Testing a trial state with one node for a Hulthén potential with exponential terms

(a) A particle in three dimensions has H = −∇² + V with V = −10/(e^r − 1) + e^(−r) (ħ²/2m = 1). E₀ < E₁ < … are its levels among s states. On u = rψ, with u(0) = 0, H acts as −u″ + Vu. Put z = 1 − e^(−r) ∈ (0, 1), so that z′ = 1 − z and V = −10/z + 11 − z. The state u = (z − 1/5)φ with φ = z e^(−4r) has as many nodes as the eigenfunction of E₁, and mean energy C. Prove or refute the claim E₁ ≤ C.
(b) As in (a), with V = −10/(e^r − 1) + 2e^(−r) (which becomes −10/z + 12 − 2z) and u = (z − 7/30)φ in place of (z − 1/5)φ.

Bounds are rounded outwards (lower ones down, upper ones up), and C is rounded towards E₁. Gaps and percentages come from the rounded numbers as printed.

(a) The variational principle covers the trial state only if it is orthogonal to the exact lowest state. Here u′/φ = −1/(5z) + 3 − 6z. Averaging over the normalized φ², ⟨zⁿ⁺¹⟩/⟨zⁿ⟩ = (n + 3)/(n + 11), so ⟨1/z²⟩ = 45, ⟨1/z⟩ = 5, ⟨z⟩ = 3/11, ⟨z²⟩ = 1/11 and ⟨z³⟩ = 5/143. Then
  norm = ⟨1/25 − 2z/5 + z²⟩ = 1/25 − 6/55 + 1/11 = 6/275
  kinetic = ⟨1/(25z²) − 6/(5z) + 57/5 − 36z + 36z²⟩ = 9/5 − 6 + 57/5 − 108/11 + 36/11 = 36/55
  potential = ⟨−2/(5z) + 111/25 − 361z/25 + 57z²/5 − z³⟩ = −2 + 111/25 − 1083/275 + 57/55 − 5/143 = −1776/3575
so C = (36/55 − 1776/3575)/(6/275) = 94/13 > 7.230.

Let ξ = P exp(−∫W dr) have one node. States that vanish at ξ's node form a subspace of codimension one, on which Barta's argument works on each side, so E₁ ≥ inf U with U = Hξ/ξ = V + W′ − W² + (2WP′ − P″)/P. W is chosen to cancel the pole, and primes mean d/dr. Take P = z − 1/3 and W = 37/15 − 89/(90z). Then
  2WP′ − P″ = −89/(45z) + 356/45 − 89z/15 = (89/(15z) − 89/15)(z − 1/3)
  V + W′ − W² = 89/(8100z²) − 8249/(1350z) + 1106/225 − z
  U = 89/(8100z²) − 239/(1350z) − 229/225 − z
  z²(U + 11/5) = 89/8100 − 239z/1350 + 266z²/225 − z³ = (z − 1/12)²(457/450 − z) + (17/4320 − z/1200) ≥ 0
so E₁ ≥ −11/5 = −2.2.

A second Ritz value is always an upper bound. Take φ = z e^(−3r/2) and the orthogonal χ = (z − 1/2)φ. Matrix elements are taken as (g, Hh) = ∫(g′h′ + Vgh). Averaging over the normalized φ², ⟨zⁿ⁺¹⟩/⟨zⁿ⟩ = (n + 3)/(n + 6), so ⟨1/z²⟩ = 10, ⟨1/z⟩ = 5/2, ⟨z⟩ = 1/2, ⟨z²⟩ = 2/7 and ⟨z³⟩ = 5/28. Then
  (φ, Hφ) = ⟨1/z² − 15/z + 69/4 − z⟩ = 10 − 75/2 + 69/4 − 1/2 = −43/4
  (φ, Hχ) = ⟨−1/(2z²) + 19/(2z) − 217/8 + 81z/4 − z²⟩ = −5 + 95/4 − 217/8 + 81/8 − 2/7 = 41/28
  (χ, Hχ) = ⟨1/(4z²) − 23/(4z) + 429/16 − 44z + 97z²/4 − z³⟩ = 5/2 − 115/8 + 429/16 − 22 + 97/14 − 5/28 = −5/16
  ‖χ‖² = ⟨1/4 − z + z²⟩ = 1/4 − 1/2 + 2/7 = 1/28
The Ritz values solve (E + 43/4)(E + 35/4) = 1681/28, so E₀ ≤ −39/4 − √(1² + 1681/28) < −17.562 and E₁ ≤ −39/4 + √(1² + 1681/28) = √11963/14 − 39/4 < −1.937. That is less than C, so the claim is true here.

So −2.200 ≤ E₁ ≤ −1.937, a gap of 1.5% of the spacing E₁ − E₀ (17.6). Numerically (uncertified) E₁ ≈ −1.9428. On the same scale the lower bound misses it by 1.5%, and the upper by 0.033%.

(b) Here u′/φ = −7/(30z) + 19/6 − 6z. Averaging over the normalized φ², ⟨zⁿ⁺¹⟩/⟨zⁿ⟩ = (n + 3)/(n + 11), so ⟨1/z²⟩ = 45, ⟨1/z⟩ = 5, ⟨z⟩ = 3/11, ⟨z²⟩ = 1/11 and ⟨z³⟩ = 5/143. Then
  norm = ⟨49/900 − 7z/15 + z²⟩ = 49/900 − 7/55 + 1/11 = 179/9900
  kinetic = ⟨49/(900z²) − 133/(90z) + 2309/180 − 38z + 36z²⟩ = 49/20 − 133/18 + 2309/180 − 114/11 + 36/11 = 79/99
  potential = ⟨−49/(90z) + 133/25 − 7069z/450 + 194z²/15 − 2z³⟩ = −49/18 + 133/25 − 7069/1650 + 194/165 − 10/143 = −18682/32175
so C = (79/99 − 18682/32175)/(179/9900) = 27972/2327 > 12.020.

Take P = z − 1/3 and W = 12/5 − 29/(30z). Then
  2WP′ − P″ = −29/(15z) + 116/15 − 29z/5 = (29/(5z) − 29/5)(z − 1/3)
  V + W′ − W² = 29/(900z²) − 949/(150z) + 156/25 − 2z
  U = 29/(900z²) − 79/(150z) + 11/25 − 2z
  z²(U + 103/50) = 29/900 − 79z/150 + 5z²/2 − 2z³ = 2(z − 1/8)²(1 − z) + 7/7200 + 11z/2400 ≥ 0
so E₁ ≥ −103/50 = −2.06.

Take φ = z e^(−3r/2) and the orthogonal χ = (z − 1/2)φ. Averaging over the normalized φ², ⟨zⁿ⁺¹⟩/⟨zⁿ⟩ = (n + 3)/(n + 6), so ⟨1/z²⟩ = 10, ⟨1/z⟩ = 5/2, ⟨z⟩ = 1/2, ⟨z²⟩ = 2/7 and ⟨z³⟩ = 5/28. Then
  (φ, Hφ) = ⟨1/z² − 15/z + 73/4 − 2z⟩ = 10 − 75/2 + 73/4 − 1 = −41/4
  (φ, Hχ) = ⟨−1/(2z²) + 19/(2z) − 221/8 + 87z/4 − 2z²⟩ = −5 + 95/4 − 221/8 + 87/8 − 4/7 = 10/7
  (χ, Hχ) = ⟨1/(4z²) − 23/(4z) + 433/16 − 181z/4 + 105z²/4 − 2z³⟩ = 5/2 − 115/8 + 433/16 − 181/8 + 15/2 − 5/14 = −33/112
  ‖χ‖² = ⟨1/4 − z + z²⟩ = 1/4 − 1/2 + 2/7 = 1/28
The Ritz values solve (E + 41/4)(E + 33/4) = 400/7, so E₀ ≤ −37/4 − √(1² + 400/7) = −37/4 − √2849/7 < −16.875 and E₁ ≤ −37/4 + √(1² + 400/7) = √2849/7 − 37/4 < −1.624. That is less than C, so the claim is true here.

So −2.060 ≤ E₁ ≤ −1.624, a gap of 2.5% of the spacing E₁ − E₀ (17.1). Numerically (uncertified) E₁ ≈ −1.6467. On the same scale the lower bound misses it by 2.4%, and the upper by 0.13%.